Lower bounds from spin-reflection positivity for a 12-site piece of the square lattice in the extended Hubbard model

The sites, with one orbital each, lie on a square grid:

 1   2   3   4   5
 6   7       8   9  10
            11  12

The 14 nearest-neighbour bonds are 1–2–3–4–5, 6–7, 8–9–10, 11–12, 1–6, 2–7, 4–8, 5–9, 8–11 and 9–12. The Hamiltonian is H = −t Σ hᵢⱼ + U Σ nᵢ↑nᵢ↓ + V Σ (nᵢ − 1)(nⱼ − 1), where hᵢⱼ = Σσ (c†ᵢσ cⱼσ + h.c.) hops along a bond. Here t = 1, U = 8 and V = 1.5 on the bonds, so energies are in units of t.

E(M) is the lowest energy of this finite lattice model with 12 electrons and Sᶻ = M, that is, with total spin at least M. We certify these energies and the spin gap.

Bounds are rounded outwards (lower ones down, upper ones up), unless marked ≈. Differences and percentages come from the printed numbers, and errors marked < are rounded up.

Sites 1, 3, 5, 7, 8, 10 and 12 form one sublattice, against five in the other, and we start from half the difference, M = 1. Exchange particles and holes for the down spins, with a sign on one sublattice. A state becomes a 792×792 matrix W, indexed by the occupations a of seven up electrons and b of seven down holes. H acts as L(W) = TW + WT + D∘W, where T is the spinless hopping, ∘ multiplies entries, and D(a, b) = ½Σᵢⱼ Vᵢⱼ(aᵢ − bᵢ)(aⱼ − bⱼ) with Vᵢᵢ = 8. Moving one electron from site 1 to 2 costs D = 8 − 1.5 = 6.5. The matrix V has no eigenvalue below 4.11, so the cross term −a·Vb is minus a Gram matrix.

Replacing a Hermitian W by |W| can't raise that term and changes no other, so some lowest state has W₀ ⪰ 0 (Lieb). If W ≻ 0 and L(W) ⪰ eW, then E(1) tr(W₀W) = tr(W₀L(W)) ≥ e tr(W₀W). This matrix form of Barta's bound needs only 792×792 factorizations for 627,264 amplitudes. The one-electron levels are ±2.591, ±2.151, ±1.309, ±0.864, ±0.449 and 0 (twice). W = 1 has L(W) = 2T, so the lowest seven give e ≈ 2×(−7.364) = −14.728. The best determinant found gives −4.03462 and a converged Lanczos vector −4.90809. Errors below are measured from the latter, as shares of the correlation energy between the two, 0.87347.

The matrix exp(−βT) is a projected spin-density-wave state, and multiplying its entries by exp(−gD), a Jastrow factor, keeps it positive. With tr W² = 1 and δ = 10⁻⁷ added to the diagonal, the largest e and the Rayleigh quotient bracket E(1) (a dash is below −100):

β | g = 0 | g = 0.05 | g = 0.1 | g = 0.2 | g = 0.3
0.15 | [−9.0, −3.2] | [−10.3, −2.6] | [−11.4, −2.0] | [−12.9, −1.1] | [−13.8, −0.6]
0.3 | [−10.0, −4.19] | [−7.2, −3.95] | [−8.8, −3.3] | [−11.3, −2.0] | [−12.8, −1.1]
0.4 | [−25, −3.96] | [−6.8, −4.29] | [−7.4, −3.90] | [−10.4, −2.5] | [−12.3, −1.4]
0.7 | [–, −1.8] | [−24, −3.8] | [−6.7, −4.49] | [−8.4, −3.5] | [−11.0, −2.2]
1.5 | [–, 2.1] | [−53, −1.6] | [−18, −3.7] | [−8.5, −4.32] | [−10.0, −2.9]
3 | [–, 4.0] | [−68, 0.0] | [−27, −2.6] | [−12.1, −4.23] | [−11.6, −3.1]

The best lower bound here, at β = 0.7 and g = 0.1, errs by 205%, and the best upper bound, at the same point, by 48%. Lanczos vectors grown from W = 1 needn't be positive, so δ is tuned for their lower bounds.

steps | least eigenvalue of W | δ | E(1) ≥ | error | E(1) ≤ | error
4 | −0.005 | 0.03 | −7.30 | 274% | −4.235 | 77%
8 | −0.01 | 0.1 | −8.70 | 434% | −4.658 | 29%
12 | −0.01 | 0.1 | −10.33 | 621% | −4.791 | 13%
16 | −0.01 | 0.1 | −11.78 | 787% | −4.870 | 4.4%
24 | −0.002 | 0.03 | −11.72 | 780% | −4.9061 | 0.23%
32 | −3×10⁻⁴ | 0.001 | −9.20 | 491% | −4.90798 | 0.013%
48 | −5×10⁻⁶ | 10⁻⁴ | −6.50 | 182% | −4.90809 | <0.002%

After 163 Lanczos steps, W's eigenvalues begin 0.579, 0.310, 0.213, 0.185 and 0.182, and one of the 792 is below 10⁻⁷. With δ = 10⁻¹⁰ it proves −4.90812 ≤ E(1) ≤ −4.90809, in 11 s. Other sectors go the same way.

M | size of W | free electrons | E(M) ≥ | E(M) ≤ | E(M) − E(M − 1)
0 | 924 | −14.728 | −4.9082 | −4.9080 | –
1 | 792 | −14.728 | −4.9082 | −4.9080 | [−0.0002, 0.0002]
2 | 495 | −13.830 | −4.4688 | −4.4687 | [0.4392, 0.4395]
3 | 220 | −12.102 | −3.8816 | −3.8815 | [0.5871, 0.5873]
4 | 66 | −9.484 | −2.9543 | −2.9542 | [0.9272, 0.9274]
5 | 12 | −5.182 | −1.6377 | −1.6376 | [1.3165, 1.3167]
6 | 1 | 0.000 | 0.0000 | 0.0000 | [1.6376, 1.6377]

So E(1) belongs to a triplet, no state lies more than 0.0002 below it, and the lowest state of higher spin is 0.4392 to 0.4395 above it, against 0.898 for free electrons.